Exactly solvable pieces for the spin-5/2 Heisenberg model on the maple-leaf lattice with the short diagonals of its hexagons, J = (1, 1, 1, 1)

Spins 5/2 sit on the infinite maple-leaf lattice with the short diagonals of its hexagons. Its 2D cell has six sites (A1 to A6), and A2(0,1) is A2 shifted by (0,1) cells. Each cell's 21 bonds form four symmetry classes:
class 1, J₁ = 1: A1–A2(0,1), A1–A5(−1,0), A2–A5(−1,−1), A3–A4(0,1), A3–A6(1,1), A4–A6(1,0) (making triangles)
class 2, J₂ = 1: A1–A4(−1,0), A2–A3(0,−1), A5–A6(1,1) (making dimers)
class 3, J₃ = 1: A1–A3, A1–A6, A2–A4, A2–A6, A3–A5, A4–A5 (making hexagons)
class 4, J₄ = 1: A1–A2, A1–A5, A2–A5, A3–A4, A3–A6, A4–A6 (short diagonals, making triangles)
H = Σ J Sᵢ·Sⱼ counts each bond once, with ħ = 1. Bound the ground-state energy per site, e.

Decimal bounds are rounded outwards (lower ones down, upper ones up). Gaps and percentages come from the printed numbers.

Let cₖ be the mean of ⟨S·S⟩ over class k. The classes have 1, 1/2, 1 and 1 bonds per site, so e = c₁ + (1/2)c₂ + c₃ + c₄. An operator inequality on a small piece, averaged over its symmetry copies, constrains c₁, c₂, c₃ and c₄ in any state. Minimizing e under such constraints gives a lower bound. A piece's sites are numbered as listed, and a sum of spins shares its letter with its quantum number.

Single bonds allow −35/4 ≤ c₁, c₂, c₃, c₄ ≤ 25/4, so e ≥ −245/8, with the optimum c = (−35/4, −35/4, −35/4, −35/4).

Stars.
(a) On the seven-arm star {A1, A2, A3, A5, A6, A2(0,1), A4(−1,0), A5(−1,0)}, K = S₂+…+S₈ and T = S₁+K give S₁·K = (1/2)T(T+1) − (1/2)K(K+1) − 35/8, with minimum −185/4 at (K, T) = (35/2, 15) (next −175/4 at (33/2, 14), then −165/4 at (31/2, 13)). Its bonds 1–6, 1–8 (class 1), 1–7 (class 2), 1–3, 1–5 (class 3) and 1–2, 1–4 (class 4) give 2c₁ + c₂ + 2c₃ + 2c₄ ≥ −185/4, which the last optimum's −245/4 violates.
By (a), e = (1/2)(2c₁ + c₂ + 2c₃ + 2c₄) ≥ −185/8, now at c = (−15/2, −25/4, −25/4, −25/4).

Simplices.
(b) On the triangle {A1, A2(0,1), A5(−1,0)}, T = S₁+S₂+S₃ gives S₁·S₂ + S₁·S₃ + S₂·S₃ = (1/2)T(T+1) − 105/8, with minimum −51/4 at T = 1/2 (next −45/4 at 3/2, then −35/4 at 5/2). Its three bonds of class 1 give 3c₁ ≥ −51/4, which the last optimum's −45/2 violates.
(c) The triangle {A1, A3, A2(0,1)} has the levels of (b). Its bonds 1–3 (class 1), 2–3 (class 2) and 1–2 (class 3) give c₁ + c₂ + c₃ ≥ −51/4, which the last optimum's −20 violates.
(d) The triangle {A1, A2, A6} has the levels of (b). Its bonds 1–3, 2–3 (class 3) and 1–2 (class 4) give 2c₃ + c₄ ≥ −51/4, which the last optimum's −75/4 violates.
(e) The triangle {A1, A2, A5} has the levels of (b). Its three bonds of class 4 give 3c₄ ≥ −51/4, which the last optimum's −75/4 violates.
By (b), (c), (d) and (e), e = (1/6)(3c₁) + (1/2)(c₁ + c₂ + c₃) + (1/4)(2c₃ + c₄) + (1/4)(3c₄) ≥ −17/8 − 51/8 − 51/16 − 51/16 = −119/8, now at c = (−17/4, −17/4, −17/4, −17/4).

Complete multipartite pieces gain nothing, as c = (−17/4, −17/4, −17/4, −17/4) still satisfies all 5 inequalities kept for these pieces, which aren't listed here.

Pieces with weighted inner bonds.
(f) On the bow tie {A1, A2, A5, A4(−1,0), A5(−1,0)}, K = S₂+S₃, L = S₄+S₅, M = K+L and T = S₁+M give 6S₁·M + 5S₄·S₅ + 5S₂·S₃ = 3T(T+1) − 3M(M+1) + (5/2)L(L+1) + (5/2)K(K+1) − 455/4, with minimum −265/2 at (K, L, M, T) = (2, 2, 4, 3/2), (2, 3, 5, 5/2) and (3, 3, 6, 7/2) (next −255/2), up to swapping like groups of sites. Its bonds 1–5 (class 1), 1–4 (class 2), 4–5 (class 3) and 1–2, 1–3, 2–3 (class 4), counted with their weights, give 6c₁ + 6c₂ + 5c₃ + 17c₄ ≥ −265/2, which the last optimum's −289/2 violates.
(g) The bow tie {A1, A3, A2(0,1), A4(−1,0), A5(−1,0)} has the levels of (f). Its bonds 1–3, 1–5 (class 1), 1–4, 2–3 (class 2) and 1–2, 4–5 (class 3), counted with their weights, give 12c₁ + 11c₂ + 11c₃ ≥ −265/2, which the last optimum's −289/2 violates.
(h) The bow tie {A1, A6, A4(−1,0), A2(0,1), A5(−1,0)} has the levels of (f). Its bonds 1–4, 1–5, 2–3, 4–5 (class 1), 1–3 (class 2) and 1–2 (class 3), counted with their weights, give 22c₁ + 6c₂ + 6c₃ ≥ −265/2, which the last optimum's −289/2 violates.
(i) On the three-triangle windmill {A1, A2, A6, A3, A5, A2(0,1), A5(−1,0)}, K = S₂+S₃, L = S₄+S₅, M = S₆+S₇, N = K+L+M and T = S₁+N give 6S₁·N + 5S₆·S₇ + 5S₄·S₅ + 5S₂·S₃ = 3T(T+1) − 3N(N+1) + (5/2)M(M+1) + (5/2)L(L+1) + (5/2)K(K+1) − 315/2, with minimum −765/4 at (K, L, M, N, T) = (2, 2, 2, 6, 7/2), (2, 2, 3, 7, 9/2), (2, 3, 3, 8, 11/2) and (3, 3, 3, 9, 13/2) (next −745/4), up to swapping like groups of sites. Its bonds 1–6, 1–7, 6–7 (class 1), 1–3, 1–4, 2–3, 4–5 (class 3) and 1–2, 1–5 (class 4), counted with their weights, give 17c₁ + 22c₃ + 12c₄ ≥ −765/4, which the last optimum's −867/4 violates.
By (f), (g), (h) and (i), e = (8/193)(6c₁ + 6c₂ + 5c₃ + 17c₄) + (1363/65620)(12c₁ + 11c₂ + 11c₃) + (499/131240)(22c₁ + 6c₂ + 6c₃) + (19/772)(17c₁ + 22c₃ + 12c₄) ≥ −1060/193 − 72239/26248 − 26447/52496 − 14535/3088 = −176585/13124, now at c = (−265/68, −13870/3281, −23405/6562, −25445/6562).

Trial states give upper bounds.
Point the spins in a plane, with A1 at 0°, A2 at 60°, A3 at 300°, A4 at 0°, A5 at 195°, A6 at 165°, and turn them by 135° and 120° per cell along the two axes. Then c₁ = (25/12)cos 60° + (25/12)cos 120° + (25/12)cos 180°, c₂ = (25/12)cos 120° + (25/6)cos 135°, c₃ = (25/12)cos 60° + (25/12)cos 105° + (25/12)cos 165° and c₄ = (25/12)cos 60° + (25/12)cos 135° + (25/12)cos 165°, so e ≤ −8.0310.
Put A5 and A6 down and A1, A2, A3 and A4 up, reversing with each step along the second axis. Then 4 of 6, 2 of 3, 4 of 6 and 4 of 6 bonds are antiparallel, so c = (−25/12, −25/12, −25/12, −25/12) and e ≤ −175/24 < −7.2916.
On each antiparallel bond, with i up and j down, now apply exp(−2iθ SˣᵢSʸⱼ), and write s = sin θ, u = cos θ. These gates commute, and a partner of spin S shortens a site's mean spin by u^(2S). Summing 2S over a site's partners gives m = 20 (A1, A2, A3, A4) and 30 (A5, A6). With g = uᵐ⁻¹, a gated bond's ⟨S·S⟩ is multiplied by gᵢgⱼ + s(gᵢ + gⱼ), and any other's by u^(2S) for each partner that its ends don't share:
  c₁ = (25/12)u³⁰ − (25/12)u³⁸ − (25/12)u⁴⁸ − (25/4)su¹⁹ − (25/12)su²⁹
  c₂ = (25/12)u²⁰ − (25/12)u³⁸ − (25/12)u⁵⁸ − (25/6)su¹⁹ − (25/6)su²⁹
  c₃ = (25/12)u¹⁰ − (25/6)u⁴⁸ − (25/6)su¹⁹ − (25/6)su²⁹
  c₄ = (25/12)u²⁰ − (25/6)u⁴⁸ − (25/6)su¹⁹ − (25/6)su²⁹
At s = 0.05, c ≈ (−2.34748, −2.29654, −2.27065, −2.29624) and e ≤ −8.0626.
Or isolate the octahedron {A1, A4, A2, A3, A5, A6}, repeated in every cell. Rotation-averaged ground states make all other bonds vanish. On {A1, A4, A2, A3, A5, A6}, K = S₁+S₂, L = S₃+S₄, M = S₅+S₆ and T = K+L+M give K·L + K·M + L·M = (1/2)T(T+1) − (1/2)M(M+1) − (1/2)L(L+1) − (1/2)K(K+1), with minimum −45 at (K, L, M, T) = (5, 5, 5, 0). So e ≤ (−45)/6 = −15/2 = −7.5.

Each row keeps the pieces above it, except in the last column. Gaps run from the exact fractions above to the −8.0626 of the gated state, relative to its magnitude.
pieces added | inequalities kept for these pieces (the strongest for each left side) | e ≥ | gap | e ≥ from these and single bonds
single bonds | 8 | −30.6250 | 280% | −30.6250
stars | 36 | −23.1250 | 187% | −23.1250
simplices | 4 | −14.8750 | 84% | −14.8750
complete multipartite pieces | 5 | −14.8750 | 84% | −21.6250
pieces with weighted inner bonds | 1604 | −13.4552 | 67% | −13.4552
The last column also rests on:
  4c₃ + 4c₄ ≥ −34, from equal weights on the square pyramid {A1, A2, A3, A5, A6}
  for complete multipartite pieces, e = c₁ + (1/2)c₂ + (1/4)(4c₃ + 4c₄) ≥ −35/4 − 35/8 − 17/2 = −173/8
Of the inequalities kept in all rows together, 1639 aren't printed above, as no bound in the table needs them.

So −13.4552 ≤ e ≤ −8.0626. The gated state leaves slack 54.2466 in (f), 54.0912 in (g), 53.4523 in (h) and 73.8337 in (i). Multiplied by 8/193, 1363/65620, 499/131240 and 19/772, that is 41.7%, 20.8%, 3.8% and 33.7% of the gap of 5.3926. With e ≤ −8.0626, single bonds and the lettered inequalities force −4.250 ≤ c₁ ≤ 4.813; −8.112 ≤ c₃ ≤ 4.813; −4.250 ≤ c₄ ≤ 3.538.